Concavity in a coupling for hard-core bosons on a graph of six sites and twelve bonds

The bonds ⟨ij⟩ are 1–2, 1–3, 1–4, 1–5, 2–5, 2–6, 3–4, 3–5, 3–6, 4–5, 4–6, 5–6. N bosons, at most one to a site, have H = Σ [V nᵢnⱼ − t(bᵢ†bⱼ + bⱼ†bᵢ)]. Bound the lowest eigenvalue E(V) over the whole range given, and at its midpoint the ground-state mean O of dH/dV, which is Σ nᵢnⱼ.
  (a) N = 2; t = 3 on 1–5, 3–4, 5–6 and 1 elsewhere; 1 ≤ V ≤ 7
  (b) N = 2; t = 3; −4 ≤ V ≤ 2
  (c) N = 2; t = 1; −1 ≤ V ≤ 5

Bounds are rounded outwards (lower ones down, upper ones up). Percentages come from the rounded numbers as printed.

(a) No off-diagonal element is positive, so by Perron–Frobenius some ground state is nonnegative and has every symmetry. Up to the site permutations (1 6) and (3 4), the amplitudes (with their weights) are ψ₁ on 110000 (2), ψ₂ on 101000 (4), ψ₃ on 100010 (2), ψ₄ on 100001 (1), ψ₅ on 011000 (2), ψ₆ on 010010 (1), ψ₇ on 001100 (1), ψ₈ on 001010 (2). The weight w counts the configurations that share an amplitude. H is symmetric for the squared norm Σ wψ², and ⟨H⟩ = Σ wψ(Hψ)/Σ wψ². On the amplitudes, H acts as
  (Hψ)₁ = Vψ₁ − ψ₃ − ψ₄ − 2ψ₅ − 3ψ₆
  (Hψ)₂ = (−3 + V)ψ₂ − ψ₃ − ψ₄ − ψ₅ − ψ₇ − 3ψ₈
  (Hψ)₃ = −ψ₁ − 2ψ₂ + Vψ₃ − 3ψ₄ − ψ₆ − 2ψ₈
  (Hψ)₄ = −2ψ₁ − 4ψ₂ − 6ψ₃
  (Hψ)₅ = −2ψ₁ − 2ψ₂ − 3ψ₅ − ψ₆ − ψ₈
  (Hψ)₆ = −6ψ₁ − 2ψ₃ − 2ψ₅ + Vψ₆
  (Hψ)₇ = −4ψ₂ + Vψ₇ − 2ψ₈
  (Hψ)₈ = −6ψ₂ − 2ψ₃ − ψ₅ − ψ₇ + (−3 + V)ψ₈

For any positive ψ, the lowest level is a weighted average of the entry-by-entry ratios Hψ/ψ, as the overlap of ψ with that nonnegative ground state shows. So the least ratio is a lower bound (Barta). Barta's bound at the two ends:
  at V = 1, ψ = (26, 47, 42, 53, 38, 31, 30, 60) gives Hψ = (−238, −437, −388, −492, −351, −285, −278, −554) and E ≥ −437/47 ≥ −9.30
  at V = 7, ψ = (18, 21, 21, 45, 49, 20, 11, 24) gives Hψ = (−98, −114, −116, −246, −269, −108, −55, −132) and E ≥ −116/21 ≥ −5.53
A minimum of linear functions is concave, so in between E lies above the chord through these bounds: E ≥ −9.928 + 0.628V, with its left end kept and its slope rounded down.

The trial state (6, 9, 9, 14, 12, 7, 5, 11) gives
  E ≤ [−816 − 3600 − 1710 − 1428 − 2016 − 546 − 290 − 2684 + (72 + 324 + 162 + 49 + 25 + 242)V]/(72 + 324 + 162 + 196 + 288 + 49 + 25 + 242) = (−13090 + 874V)/1358,
so −7.416 ≤ E(4) ≤ −7.06. The midpoint's ground state is a trial state at both ends, so E(midpoint ± s) ≤ E(midpoint) ± sO. Thus (−5.53 + 7.06)/3 ≤ O ≤ (−7.06 + 9.3)/3, or 0.510 ≤ O ≤ 0.747. Numerically (uncertified) E(4) ≈ −7.069 and O ≈ 0.643, so the range is 37% of |O|.

(b) Now
  (Hψ)₁ = Vψ₁ − 3ψ₃ − 3ψ₄ − 6ψ₅ − 3ψ₆
  (Hψ)₂ = (−3 + V)ψ₂ − 3ψ₃ − 3ψ₄ − 3ψ₅ − 3ψ₇ − 3ψ₈
  (Hψ)₃ = −3ψ₁ − 6ψ₂ + Vψ₃ − 3ψ₄ − 3ψ₆ − 6ψ₈
  (Hψ)₄ = −6ψ₁ − 12ψ₂ − 6ψ₃
  (Hψ)₅ = −6ψ₁ − 6ψ₂ − 3ψ₅ − 3ψ₆ − 3ψ₈
  (Hψ)₆ = −6ψ₁ − 6ψ₃ − 6ψ₅ + Vψ₆
  (Hψ)₇ = −12ψ₂ + Vψ₇ − 6ψ₈
  (Hψ)₈ = −6ψ₂ − 6ψ₃ − 3ψ₅ − 3ψ₇ + (−3 + V)ψ₈

Barta's bound at the two ends:
  at V = −4, ψ = (40, 51, 58, 53, 44, 46, 52, 60) gives Hψ = (−895, −1158, −1315, −1200, −996, −1036, −1180, −1362) and E ≥ −386/17 ≥ −22.71
  at V = 2, ψ = (32, 37, 41, 49, 43, 35, 35, 42) gives Hψ = (−569, −667, −740, −882, −774, −626, −626, −744) and E ≥ −740/41 ≥ −18.05
The chord gives E ≥ −19.606 + 0.776V, with its left end kept and its slope rounded down.

The trial state (10, 12, 14, 14, 12, 11, 12, 14) gives
  E ≤ [−3780 − 11232 − 7308 − 4032 − 5832 − 2376 − 2736 − 7560 + (200 + 576 + 392 + 121 + 144 + 392)V]/(200 + 576 + 392 + 196 + 288 + 121 + 144 + 392) = (−44856 + 1825V)/2309,
so −20.382 ≤ E(−1) ≤ −20.21. The ends then give (−18.05 + 20.21)/3 ≤ O ≤ (−20.21 + 22.71)/3, or 0.720 ≤ O ≤ 0.834. Numerically E(−1) ≈ −20.222 and O ≈ 0.787, so the range is 14% of |O|.

(c) Now
  (Hψ)₁ = Vψ₁ − ψ₃ − ψ₄ − 2ψ₅ − ψ₆
  (Hψ)₂ = (−1 + V)ψ₂ − ψ₃ − ψ₄ − ψ₅ − ψ₇ − ψ₈
  (Hψ)₃ = −ψ₁ − 2ψ₂ + Vψ₃ − ψ₄ − ψ₆ − 2ψ₈
  (Hψ)₄ = −2ψ₁ − 4ψ₂ − 2ψ₃
  (Hψ)₅ = −2ψ₁ − 2ψ₂ − ψ₅ − ψ₆ − ψ₈
  (Hψ)₆ = −2ψ₁ − 2ψ₃ − 2ψ₅ + Vψ₆
  (Hψ)₇ = −4ψ₂ + Vψ₇ − 2ψ₈
  (Hψ)₈ = −2ψ₂ − 2ψ₃ − ψ₅ − ψ₇ + (−1 + V)ψ₈

Barta's bound at the two ends:
  at V = −1, ψ = (37, 47, 53, 51, 42, 42, 48, 55) gives Hψ = (−267, −343, −387, −368, −307, −306, −346, −400) and E ≥ −307/42 ≥ −7.31
  at V = 5, ψ = (27, 24, 24, 56, 60, 27, 17, 23) gives Hψ = (−92, −84, −84, −198, −212, −87, −57, −81) and E ≥ −99/28 ≥ −3.54
The chord gives E ≥ −6.682 + 0.628V, with its left end kept and its slope rounded down.

The trial state (8, 9, 10, 14, 13, 9, 8, 10) gives
  E ≤ [−944 − 2304 − 1380 − 1008 − 1716 − 558 − 448 − 1380 + (128 + 324 + 200 + 81 + 64 + 200)V]/(128 + 324 + 200 + 196 + 338 + 81 + 64 + 200) = (−9738 + 997V)/1531,
so −5.426 ≤ E(2) ≤ −5.05. The ends then give (−3.54 + 5.05)/3 ≤ O ≤ (−5.05 + 7.31)/3, or 0.503 ≤ O ≤ 0.754. Numerically E(2) ≈ −5.061 and O ≈ 0.642, so the range is 39% of |O|.